Delsarte–Yudin bounds for 16 pure states on ℂP⁴ with the image-screened repulsion 1/r − 1/√(r² + 0.25)

N = 16 pure states of a system with 5 levels act as classical particles. Unit vectors x and y have the distance r = √(1 − |⟨x,y⟩|²). The energy E sums 1/r − 1/√(r² + 0.25) over all 120 pairs, and E₀ is its minimum.

Bounds are rounded outwards (lower ones down, upper ones up). Gaps come from the printed bounds.

Write 1/r − 1/√(r² + 0.25) as f(t), with t = |⟨x,y⟩|². The zonal polynomials of ℂP⁴ are P₁ = (5t − 1)/4, P₂ = (21t² − 12t + 1)/10, P₃ = (84t³ − 84t² + 21t − 1)/20, P₄ = (330t⁴ − 480t³ + 216t² − 32t + 1)/35, … By the addition theorem, each structure factor S_k = 1 + (1/8) Σ_pairs P_k(t) is a sum of squares. For h = Σ c_k P_k,
E = 128 c₀ − 8 h(1) + Σ_pairs (f − h) + 8 Σ_(k≥1) c_k S_k,
so E₀ ≥ 128 c₀ − 8 h(1) if h ≤ f and c₁, c₂, … ≥ 0.

Where should h touch f? The uniform moments are ⟨t^j⟩ = 1/5, 1/15, … If S₁ to S_m vanished, a particle's 15 partners would have Σ t^j = 16⟨t^j⟩ − 1 = 11/5, 1/15, … up to j = m. Rule m, the Gauss or Radau quadrature for these sums, puts w partners at each root t of a polynomial. As f's derivatives are nonnegative, its Hermite interpolant there is an h ≤ f. Each has c_k ≥ 0, and proves E₀ ≥ 8 Σ w f. The last column is the rule's own 1 + Σ w P_(m+1)(t), which no real configuration can make negative. All entries are calculated from the unrounded t and w.
m | polynomial | t (w) | f(t) | lower bound | S_(m+1)
1 | 75t − 11 | 0.147 (15) | 0.1305 | 15.66126 | 0.54
At m = 2 the rule needs w = −58 at t = 0. Rule 1 has S₃ = 1.4, S₄ = 0.82, S₅ = 1.0, S₆ = 1.0, S₇ = 0.95, and nothing negative up to k = 12, so by duality those degrees add nothing.

The tangent at t = 0.15 is, to 7 decimals,
h = 0.1311897 + 0.2046387(t − 0.15)
= 0.1004939 + 0.2046387t
= 0.1414216 + 0.1637109 P₁.
Here f − h = (t − 0.15)² f⁽²⁾(ξ)/2 ≥ 0, h(1) = 0.305133 and E₀ ≥ 15.6609.

The best of 1000 numerical descents has, numerically, 16 inequivalent sites, with t from 0.125 to 0.171. Its verified energy gives 15.66126 ≤ E₀ ≤ 15.66412. Random positions average 18.717, so the correlation energy (the amount that the upper bound saves) is 3.053. Relative to the correlation energy, the gap is 0.094% at degree 1.

Of the remaining gap of 0.00286, Σ (f − h) supplies 89.6% (all shares are uncertified, and from unrounded values). Here the trial's pairs are assigned to the relaxed optimum's nearest shell in t:
r | partners, relaxed | partners, trial | share of gap
0.924 | 15.0 | 15 | 89.6%
The S_k supply 10.4%. Forbidding P_k at degree 1 adds the last column to the relative gap. A 0 means zero within the solvers' tolerance.
k | c_k | relaxed S_k | trial S_k | share of gap | loss
1 | 0.162 | 0 | 0.00023 | 10.4% | 98%

No slack term can exceed the gap, so a ground state has every r in [0.86, 0.99] (by interval bounds on the last f − h; the trial's least is 0.910) and S₁ ≤ 0.00286/(8c₁) ≤ 0.0023.